Positive kernels for the spin-1 chain with Heisenberg couplings (1/r)(1/2)^(r − 1)

Each site n ∈ ℤ has a spin Sₙ of length 1 (ħ = 1), and

H = Σₙ Σᵣ J(r) Sₙ·Sₙ₊ᵣ,

with J(r) = (1/r)(1/2)^(r − 1) for every r ≥ 1. Bound the ground-state energy per site, e, with no cut-off on the range.

Bounds are rounded outwards (lower ones down, upper ones up), and each term of a lower bound, such as the self-energy, is rounded down. Gaps and percentages come from the printed numbers.

For a block of ℓ adjacent spins with total spin T, let Q(ℓ) = T² ≥ 0. Summed over positions, it holds each pair at distance r < ℓ with weight 2(ℓ − r), and each Sₙ² with weight ℓ. Since J = 1, 1/4, 1/12, 1/32, 1/80, 1/192, … is convex, the numbers a(ℓ) = [J(ℓ − 1) − 2J(ℓ) + J(ℓ + 1)]/2 are positive: a(4) = 1/60, a(5) = 11/1920, a(6) ≈ 0.00216, a(7) ≈ 0.000860, …. Per site, the sum of a(ℓ)Q(ℓ) over ℓ ≥ 4 is ½G(0) Sₙ² + Σᵣ G(r) Sₙ·Sₙ₊ᵣ, where G equals J for r ≥ 3 and continues inwards along a straight line, G(2) = 13/96, G(1) = 3/16 and G(0) = 23/96. G is called a positive kernel because this operator is nonnegative.

Taking that operator out of H leaves J − G = 13/16 at r = 1 and 11/96 at r = 2, and the self-energy −(23/192) Sₙ² = −23/96. Apart from that constant, this is the sum of the translates of

K = (13/32) (S₁·S₂ + S₂·S₃) + (11/96) S₁·S₃,

and so at least K's lowest level per site. The sectors of K begin at −89/96 ≈ −0.927 for total spin 0 (1 multiplet), −53/48 ≈ −1.1042 for 1 (3), −7/24 ≈ −0.292 for 2 (2) and 89/96 ≈ 0.927 for 3 (1). So e ≥ −1.1042 − 0.2396 = −1.3438.

A matrix-product state of bond dimension 24, with blocks of over 49 spins bounded piecewise by Cauchy–Schwarz, gives e ≤ −1.25759. It has ⟨Q(4)⟩ = 1.43, ⟨Q(5)⟩ = 1.66, ⟨Q(6)⟩ = 1.51, ⟨Q(7)⟩ = 1.61 and ⟨Q(12)⟩ = 1.57. Its Σ a(ℓ)⟨Q(ℓ)⟩ over 4 ≤ ℓ ≤ 49 is 0.039, which is 45% of the gap from −1.25759 down to −1.3438.

Using only blocks with ℓ ≥ 6 gives G(0), …, G(4) ≈ 0.0490, 0.0417, 0.0344, 0.0271, 0.01979, so J − G ≈ 0.9583, 0.2156, 0.0562, 0.0115. Sharing each remaining term unevenly among its copies on five spins gives

K = 0.2 S₁·S₂ + 0.27915 S₂·S₃ + 0.27915 S₃·S₄ + 0.2 S₄·S₅ + 0.1 S₁·S₃ + 0.0156 S₂·S₄ + 0.1 S₃·S₅ + 0.0281 S₁·S₄ + 0.0281 S₂·S₅ + 0.0115 S₁·S₅.

The lowest sectors of K begin at −1.200 for total spin 0, −1.23212 for 1, −0.950 for 2 and −0.571 for 3. So e ≥ −1.2322 − 0.0490 (self-energy) − 0.0004 (rounding of the couplings) = −1.2816.

Below, couplings that fit in a cluster are bounded by minimizing over density matrices with equal left and right marginals. The longer ones are each set to their least value, −2 J(r), or absorbed in a kernel that equals J at those distances. It is the straight line, or an optimized one that may hold any squares of weighted sums of 25 adjacent spins. A gap is the distance to −1.25759 as a fraction of |e| ≈ 1.25759.

spins | ΣJ beyond the cluster | bond by bond | gap | straight line | gap | optimized | gap | its time
3 | 0.14 | −1.523 | 21% | −1.3438 | 6.9% | −1.328 | 5.6% | 0.09 s
4 | 0.053 | −1.481 | 18% | −1.3438 | 6.9% | −1.328 | 5.6% | 0.1 s
5 | 0.022 | −1.312 | 4.3% | −1.281 | 1.9% | −1.278 | 1.6% | 0.2 s
6 | 0.0092 | −1.305 | 3.8% | −1.281 | 1.9% | −1.278 | 1.6% | 0.3 s
7 | 0.0040 | −1.271 | 1.1% | −1.2651 | 0.60% | −1.2647 | 0.57% | 4 s

Altogether −1.2647 ≤ e ≤ −1.25759. The lower bound comes from the table's optimized entry for seven spins, by a separate certificate that is not printed. On seven spins the optimized kernel leaves a gap of 0.00711, 1.9 times smaller than the 0.01341 from bounding far bonds one by one. The kernels there, and the uncertified means of Sₙ·Sₙ₊ᵣ, are:

r | J | straight-line G | optimized G | mean with the optimized G | in the trial state
0 | – | 0.0110 | 0.0125 | – | –
1 | 1.0 | 0.0098 | 0.0117 | −1.410 | −1.394
2 | 0.25 | 0.0085 | 0.0104 | 0.728 | 0.662
3 | 0.083 | 0.0073 | 0.0088 | −0.563 | −0.425
4 | 0.031 | 0.0060 | 0.0072 | 0.491 | 0.269
5 | 0.013 | 0.0047 | 0.0055 | −0.563 | −0.185
6 | 0.0052 | 0.0035 | 0.0038 | 0.728 | 0.126